Bounds from closed walks for the Hubbard model on a chain with four-rings, hexagons and five sites per cell at n = 1

Spin-½ electrons move on an infinite one-dimensional lattice with sites A, B, C, D and E in each cell. Each cell's bonds, with the far end's cell offset in brackets, are of three types:
  α: A–B, C–E, C–B(1), E–A(1)
  β: A–C
  γ: A–D, D–C(1)
Coordination numbers are 4 for A and C, and 2 for B, D and E.

  H = −Σ_bonds t T_ij + Σ_sites U d_i,

with T_ij = Σ_σ (c†_iσ c_jσ + h.c.), n_i = n_i↑ + n_i↓ and d_i = n_i↑ n_i↓. Here t = 1 and U = 8. There is n = 1 electron per site, and e is the ground-state energy per site. What do closed walks prove about e and ⟨d⟩?

Bounds are rounded outwards (lower ones down, upper ones up). Gaps come from the printed bounds, as does the percentage after “at least”, which is rounded down.

The Langer–Mattis bound. The lattice is bipartite, so averaging over particle–hole conjugation makes every ⟨n_iσ⟩ = ½. Then b_iσ = (2n_i,−σ − 1)c_iσ has {b, b†} = 1 and ⟨{c, b†}⟩ = 0, so c and b obey Pauli's principle as two orbitals would. Since d = (c†b + b†c)/4 + n_σ/2, H is quadratic in them apart from U/4 per site, and a level ε of the hopping matrix gives the block [[ε, 1], [1, 0]] for each spin. Filling the negative levels gives
  e ≥ 2 − avg √(ε² + 4),
where avg is the mean over that matrix's spectrum. The Fermi sea in a staggered magnetic field ±Δ has ⟨d_i⟩ = ¼ − m_i², m_i being its staggered shift of ⟨n_i↑⟩. With |U|m² ≥ 2Δm − Δ²/|U|,
  e ≤ 2 + Δ²/8 − avg √(ε² + Δ²).

At wave number k the levels solve ε⁵ − 7ε³ + (6 cos k)ε² + (4 − 4 cos 2k)ε = 0. Let w count the walks of j steps to each site. Then Σw², averaged over the start, is M_2j = avg ε^2j.
  From A (and likewise C), by j:
    1: 1 on E(−1), B, C, D. Σw² = 4.
    2: 4 on A; 2 on C(−1); 1 on D(−1), E, B(1), C(1). Σw² = 24.
    3: 7 on C; 6 on E(−1), B; 5 on D; 3 on A(−1), A(1); 2 on D(−2); 1 on E(1), B(2). Σw² = 170.
    4: 24 on A; 17 on C(−1); 10 on D(−1), E, B(1), C(1); 3 on E(−2), B(−1), D(1); 2 on A(−2), A(2). Σw² = 1300.
    5: 54 on C; 41 on E(−1), B; 34 on D; 33 on A(−1), A(1); 19 on D(−2); 12 on E(1), B(2); 8 on C(−2); 5 on C(2); 2 on E(−3), B(−2), D(2). Σw² = 10362.
    6: 170 on A; 134 on C(−1); 91 on C(1); 87 on D(−1), E, B(1); 41 on E(−2), B(−1); 38 on D(1); 31 on A(−2), A(2); 8 on D(−3); 5 on E(2), B(3); 4 on C(−3); 2 on C(3). Σw² = 84706.
  From B (and likewise E), by j:
    1: 1 on C(−1), A. Σw² = 2.
    2: 2 on E(−1), B; 1 on D(−2), A(−1), C, D. Σw² = 12.
    3: 6 on C(−1), A; 2 on D(−1); 1 on A(−2), E(−2), B(−1), E, B(1), C(1). Σw² = 82.
    4: 12 on E(−1), B; 10 on A(−1), C; 7 on D(−2), D; 3 on C(−2), A(1); 1 on E(−3), B(−2), E(1), B(2). Σw² = 608.
    5: 41 on C(−1), A; 20 on D(−1); 13 on E(−2), B(−1), E, B(1); 12 on A(−2), C(1); 3 on D(−3), D(1); 2 on C(−3), A(2). Σw² = 4752.
    6: 87 on A(−1), C; 82 on E(−1), B; 53 on D(−2), D; 41 on C(−2), A(1); 14 on E(−3), B(−2), E(1), B(2); 5 on A(−3), C(2); 2 on D(−4), D(2). Σw² = 38408.
  From D, by j:
    1: 1 on A, C(1). Σw² = 2.
    2: 2 on D; 1 on E(−1), B, C, A(1), E(1), B(2). Σw² = 10.
    3: 5 on A, C(1); 2 on C(−1), E, B(1), A(2); 1 on D(−1), D(1). Σw² = 68.
    4: 10 on C, D, A(1); 7 on E(−1), B, E(1), B(2); 3 on A(−1), C(2); 2 on D(−2), D(2). Σw² = 522.
    5: 34 on A, C(1); 20 on E, B(1); 19 on C(−1), A(2); 13 on D(−1), D(1); 3 on E(−2), B(−1), E(2), B(3); 2 on A(−2), C(3). Σw² = 4216.
    6: 87 on C, A(1); 68 on D; 53 on E(−1), B, E(1), B(2); 38 on A(−1), C(2); 21 on D(−2), D(2); 8 on C(−2), A(3); 2 on E(−3), B(−2), E(3), B(4). Σw² = 34912.
So M_2 = (2 × 4 + 2 × 2 + 2)/5 = 2.8, M_4 = (2 × 24 + 2 × 12 + 10)/5 = 16.4, M_6 = (2 × 170 + 2 × 82 + 68)/5 = 114.4, M_8 = (2 × 1300 + 2 × 608 + 522)/5 = 867.6, M_10 = 6888.8 and M_12 = 56228.

In x = ε², the square root has negative even derivatives and positive odd ones. So Gauss's quadrature overestimates its mean, and Radau's, with an extra node at x = 0, underestimates it.
  One Gauss node, at M_2: e ≥ 2 − √(2.8 + 4) ≥ −0.6077.
  One Radau node, at M_4/M_2 = 41/7 with weight M_2²/M_4 = 98/205, and Δ = 3.7: 2 + 1.71125 − (107/205) × 3.7 − (98/205)√(41/7 + 13.69) gives e ≤ −0.3335.
More nodes are zeros of the orthogonal polynomials P_(j+1) = εP_j − a_j P_(j−1), with a_j = 2.8, 107/35, 15/7, 889/321, 70067/40767, ≈2.6115. Numbers marked ≈ are rounded from exact fractions, which the later steps use. An equation with ≈ has rounded coefficients, and the nodes solve the exact one. Each sum is of weight × square root, and its bound is certified from unrounded values.
  Gauss, to M_6: x² − 8x + 6 = 0 at 0.83772 and 7.16228; 0.68974 × 2.19948 + 0.31026 × 3.34100 ≈ 2.55365, so e ≥ −0.5537.
  Radau, to M_8, Δ = 3.7: 321x² − 3457x + 7133 = 0 at 2.78201 and 7.98746; 0.38102 × 3.70000 + 0.41189 × 4.05857 + 0.20709 × 4.65591 ≈ 4.04565, so e ≤ −0.3344.
  Gauss, to M_10: 13589x³ − 169702x² + 488809x − 140134 = 0 at 0.32169, 3.85866 and 8.30784; 0.50947 × 2.07887 + 0.32346 × 2.80333 + 0.16707 × 3.50825 ≈ 2.55201, so e ≥ −0.5521.
  Radau, to M_12, Δ = 3.7: x³ − 15.1x² + 64.096x − 68.344 ≈ 0 at 1.61501, 4.96992 and 8.51480; 0.32353 × 3.70000 + 0.31405 × 3.91216 + 0.22374 × 4.31971 + 0.13868 × 4.71220 ≈ 4.04565, so e ≤ −0.3344.
Walks of 16, 24 or 32 steps give −0.5520 ≤ e ≤ −0.3344, in <0.1 s. By Radau's rule the lower formula is at most −0.5519.

Anderson's bound instead spreads one cell of H − μN over equivalent terms of an operator h on the sites C0 E0 A1 B1 C1 D1, numbered from 1, and takes its lowest level over all particle numbers. Sites are named by position, so B1 is site B of cell 1. The best weights, at μ = 4, round to
  h = −0.9(T_12 + T_14)/2 − 3.1(T_23 + T_34)/2 − T_35 − 2 T_36 + 0.21 d_1 + 15.99 d_3 − 0.2 d_5 + 16(d_2 + d_4)/2 + 8 d_6 − 0.1 n_1 − 8 n_3 + 0.1 n_5 − 8(n_2 + n_4)/2 − 4 n_6.
With 0, 1, 2, … electrons the lowest levels are about 0.00, −9.66, −15.33, −18.96, −22.14, −22.395, −22.395, −22.395, −22.13, −18.95, −15.32, −9.66, 0.00. The proved minimum gives e ≥ [−22.3954 + 4 × 5]/5 ≥ −0.4791.
Below, U varies, and the best bounds' gap is relative to |upper bound|.
U | Langer–Mattis | cluster | upper bound | gap
2 | −1.0156 | −1.0599 | −0.8904 | 14%
4 | −0.8063 | −0.7940 | −0.5964 | 33%
8 | −0.5520 | −0.4791 | −0.3344 | 43%
16 | −0.3235 | −0.2483 | −0.1728 | 44%
32 | −0.1712 | −0.1246 | −0.0872 | 43%
The cluster is better at U = 4, 8, 16 and 32. At large U the two formulas tend to −5.6/|U| and −2.8/|U|.

At U = 8, a matrix-product state of bond dimension 100 improves the upper bound to −0.3958, so at least 28% of the gap between the two 32-step bounds lies on the upper side. Thus −0.4791 ≤ e ≤ −0.3958. The lower bound comes from the cluster, as worked above. Since e is concave in U with slope ⟨d⟩, the chord to U = 16 gives ⟨d⟩ ≥ (−0.2483 + 0.3958)/8 ≥ 0.018, and that to U = 4 gives ⟨d⟩ ≤ (−0.3958 + 0.7940)/4 ≤ 0.100. Uncertified, the lower formula's slope is 0.046, and the best trial state has 0.043.